Free energy of the five-state Potts ferromagnet on the square lattice

The infinite square lattice has a site at each integer (x,y). Bonds join sites that differ by (1,0) or (0,1). Each site has one of the colours a, b, c, d, e, and δᵢⱼ is 1 for equal colours and 0 otherwise. The Boltzmann weight has a factor 3^δᵢⱼ for each bond. Bound κ = lim Z^(1/N), where Z sums these weights on a rectangle of N sites with free boundaries. The free energy per site is −kT ln κ.

Bounds are rounded outwards (lower ones down, upper ones up). Gaps and percentages come from the printed numbers.

Let λₙ and μₙ be the growth factors of Z per row on an open strip and on a cylinder, with rows of n sites. Building Z column by column instead uses a matrix S that is symmetric, because the weights are mirror symmetric. It is also positive semidefinite, by Schur's product theorem, since the matrix of weights along a bond of a row is. Rayleigh's principle for S, with half of a strip as trial vector, gives κ^(n−m) ≥ λₙ/λₘ for any m < n, and tr Sⁿ gives κⁿ ≤ μₙ (Calkin–Wilf).

Each growth factor is the top eigenvalue of a transfer matrix T. Rows equivalent under spatial symmetry or any permutation of the states form one class. Entry (i, j) sums the weights of all rows of class j that can follow one of class i.

Strip of 1, on a alone: λ₁ = 7.
Strip of 2, on aa, ab: T = [39 36; 27 40], so λ₂ = (79 + √3889)/2 ≈ 70.681.
Cylinder of 2, joined both ways round, on aa, ab: T = [117 36; 81 40], so μ₂ = (157 + √17593)/2 ≈ 144.82.
Strip of 3, on aaa, aab, aba, abc: T = [279 360 60 132; 135 372 48 156; 135 288 76 156; 99 312 52 176] maps (33, 27, 25, 24) to (23595, 19443, 17875, 17215), so 23595/33 ≤ λ₃ ≤ 19443/27. Numerically, λ₃ ≈ 717.88.
Cylinder of 3, on aaa, aab, abc: T = [837 540 132; 405 516 156; 297 468 176] maps (29, 19, 16) to (36645, 24045, 20321), so 36645/29 ≤ μ₃ ≤ 20321/16. Numerically, μ₃ ≈ 1264.8.
Cylinder of 4, on aaaa, aaab, aabb, aabc, abab, abac, abcd: T = [6885 4752 1512 2448 84 408 312; 2673 3600 1512 2664 84 444 384; 1701 3024 1872 2952 60 384 408; 1377 2664 1476 2916 64 424 464; 1701 3024 1080 2304 148 600 408; 1377 2664 1152 2544 100 548 464; 1053 2304 1224 2784 68 464 536] maps (53, 32, 27, 24, 25, 23, 21) to (634581, 382005, 327213, 289161, 297445, 275237, 253029), so 297445/25 ≤ μ₄ ≤ 327213/27. Numerically, μ₄ ≈ 11991.

Each eigenvalue lies between a Rayleigh quotient and the largest ratio (Tv)ᵢ/vᵢ of a positive vector (Collatz–Wielandt), and what follows uses those enclosures unrounded, or the exact values. The table takes the best m, and gives the least gap so far in ln κ over the estimated entropy, Δ ≈ 0.97 per site.
n | m | κ ≥ | κ ≤ | gap/Δ | time
2 | 1 | 10.0972 | 12.0341 | 18% | <0.01 s
3 | 2 | 10.1565 | 10.8145 | 6.5% | <0.01 s
4 | 3 | 10.1730 | 10.4644 | 2.9% | 0.02 s
5 | 4 | 10.1788 | 10.3255 | 1.5% | 0.1 s
6 | 5 | 10.1810 | 10.2602 | 0.80% | 0.6 s
7 | 6 | 10.1819 | 10.2265 | 0.45% | 4 s
8 | 7 | 10.1823 | 10.2081 | 0.26% | 25 s

Altogether 2.3206 ≤ ln κ ≤ 2.3232. Averaging each interaction independently, like Pauling, gives κ ≈ 5 × (7/5)² = 9.8000, whose logarithm lies 3.9% of Δ below the lower bound.